Extended Bose–Hubbard model on the checkerboard lattice at filling 1/2

Each site of the infinite checkerboard lattice (a square lattice with both diagonals in every second square) holds any number of bosons, n = b†b. A site has 4 square bonds and 2 diagonal bonds.
H = −Σ_square K_ij − ¼ Σ_diagonal K_ij + 2 Σ_square n_i n_j + ½ Σ_diagonal n_i n_j + Σ u_i, with K_ij = b_i†b_j + h.c. and u = 4n(n − 1).
Bound e, the lowest energy per site at mean density ⟨n⟩ = 1/2.

Bounds and percentage ranges are rounded outwards (lower ends down, upper ends up). Gaps and other percentages come from the printed numbers.

Anderson's bound writes H as a sum of overlapping cluster Hamiltonians h, each at least its lowest level. Single bonds need no chemical potential here. Each h conserves N = Σ n, so small N can be diagonalized (levels at or near the minimum are rounded down, to certified floors). For the tail of large N, h is bounded by a sum of one-site floors, since ±K_ij ≤ n_i + n_j, and n_i n_j ≥ 0.
A square bond has h = −K₁₂ + 2n₁n₂ + (2/9)(u₁ + u₂). On |1, 1⟩, |2, 0⟩ (symmetrized) it is [2, −2; −2, 16/9]. For N = 0…3 the lowest levels are 0, −1.0001, −0.114, 2.657. For whole n the floor is (8/9)n² − (17/9)n ≥ n − 20/9 on each end, so h ≥ N − 40/9, which is at least −0.4445 from N = 4 on.
A diagonal bond has 1/4 times the h of a square bond.
So e ≥ 2 × (−1.0001) − 0.2501 ≥ −2.251.

For the star of bonds around a site, let h be 0.64u − 0.86n at the centre, plus the mean of 0.33u − 0.76n − 2K + 4n n_centre over its 4 square neighbours, plus the mean of 0.03u − 0.14n − 0.25K + 0.5n n_centre over its 2 diagonal neighbours. For N = 0…7 the lowest levels are 0, −1.593, −1.814, −1.863, −1.8648, −1.835, −1.77, −1.67, and none is below −1.538 from there to N = 25. For whole n the floor is 2.56n² − 5.67n ≥ 0.62n − 3.73 on the centre, 0.33n² − 1.02n ≥ 0.62n − 1.96 on each of 4 tips and 0.06n² − 0.255n ≥ 0.62n − 3.185 on each of 2 tips, so h ≥ 0.62N − 17.94, which is at least −1.82 from N = 26 on. The stars add up to H with u replaced by u − 1.76n, so e ≥ 0.88 − 1.8648 ≥ −0.985.

Trial states bound e from above. The best Gutzwiller product of one-site states that was found has probabilities P(0), P(1), … ≈ 0.541, 0.419, 0.039, 0.001, <0.001, … with |⟨b⟩| = 0.67. From its unrounded amplitudes, on-site energy 0.337, neighbours' interaction 1.125 and hopping −2.007 give e ≤ −0.545. Products of clusters of 2 sites, holding 1/4 of the square bonds, give −0.598. Those of 3 sites, holding 1/3 of the square bonds and 1/3 of the diagonal bonds, give −0.620. Those of 4 sites, holding 1/2 of the square bonds and 1/2 of the diagonal bonds, give −0.661.

In the table, a cluster's bonds first have equal weights within a class, each with its share of its ends. Then each u, n, K_ij and n_i n_j gets its own weight. The chemical potential is optimized for every entry. Sectors up to the listed N (lower for a row's smaller clusters) are certified one by one, on symmetric states, which hold the lowest level by Perron–Frobenius. A star's rim is the bonds among its tips. A 4-clique is four mutually bonded sites. Gaps from the reweighted bounds to −0.661 are relative to T = 1.98, the size of the hopping energy in the cluster product.
clusters | sites | N ≤ | states in the largest sector | e ≥ (equal) | e ≥ (reweighted) | gap | seconds
bonds | 2, 2 | 24 | 13 | −2.251 | −2.251 | 80% | 0.1
triangles | 3 | 7 | 20 | −1.396 | −1.391 | 37% | 0.08
4-rings + diagonal bonds | 4, 2 | 8 | 29 | −1.505 | −1.487 | 42% | 0.07
4-cliques | 4 | 8 | 29 | −1.331 | −1.331 | 34% | 0.04
stars | 7 | 28 | 51255 | −1.018 | −0.984 | 16% | 71
stars with their rims | 7 | 21 | 46627 | −1.076 | −0.971 | 16% | 24

Once averaged over the lattice's symmetries, a state has the same ⟨n⟩, ⟨u⟩ and ⟨K⟩ throughout each class, and reweighting exploits that. The optimum of the equally weighted stars with their rims has these uncertified averages:
part | averages | its best share of the class's u or K
α: 1 site of degree 6 | ⟨n⟩ = 0.47, ⟨u⟩ = 0.282 | 0.58
β: 4 sites of degree 3 | ⟨n⟩ = 0.50, ⟨u⟩ = 0.258 | 0.35
γ: 2 sites of degree 3 | ⟨n⟩ = 0.54, ⟨u⟩ = 0.311 | 0.07
4 square bonds α–β | ⟨K⟩ = 0.85 | 0.97
2 diagonal bonds α–γ | ⟨K⟩ = 0.82 | 1.00
2 diagonal bonds β–β | ⟨K⟩ = 0.90 | <0.01
4 square bonds β–γ | ⟨K⟩ = 0.98 | 0.03
After reweighting, ⟨u⟩ = 0.299 on sites, ⟨K⟩ = 0.93 on square bonds and ⟨K⟩ = 0.84 to 0.92 on diagonal bonds. Leaving the weights of n, of u or of the bonds unoptimized gives −0.974, −1.019 or −1.073. With all weights free, also making equivalent sites agree on every P(n) up to n = 4 adds nothing visible. At the reweighted optimum (−0.971) the 7-site cluster has N = 3 and 4 with weights 0.50 and 0.50, and P(n) ≈ 0.537, 0.427, 0.036, <0.001, … on a site of degree 6, against 0.539, 0.422, 0.038, 0.001, <0.001, … in the cluster product. Thus −0.971 ≤ e ≤ −0.661, and the Gutzwiller bound is too high by 5.8% to 22% of T.

With the hopping scaled by s, using reweighted 4-cliques:
s | e ≥ | Gutzwiller e ≤ | its largest |⟨b⟩|
1/4 | 0.079 | 0.251 | <0.01
1/2 | −0.323 | 0.251 | <0.01
3/4 | −0.810 | −0.055 | 0.65
5/4 | −1.867 | −1.056 | 0.68
3/2 | −2.411 | −1.578 | 0.68
2 | −3.513 | −2.646 | 0.69
As e is concave in s, the true hopping energy at s = 1 is at least (−3.513 + 0.661)/1 = −2.852 and at most (−0.661 − 0.079)/0.75 < −0.986.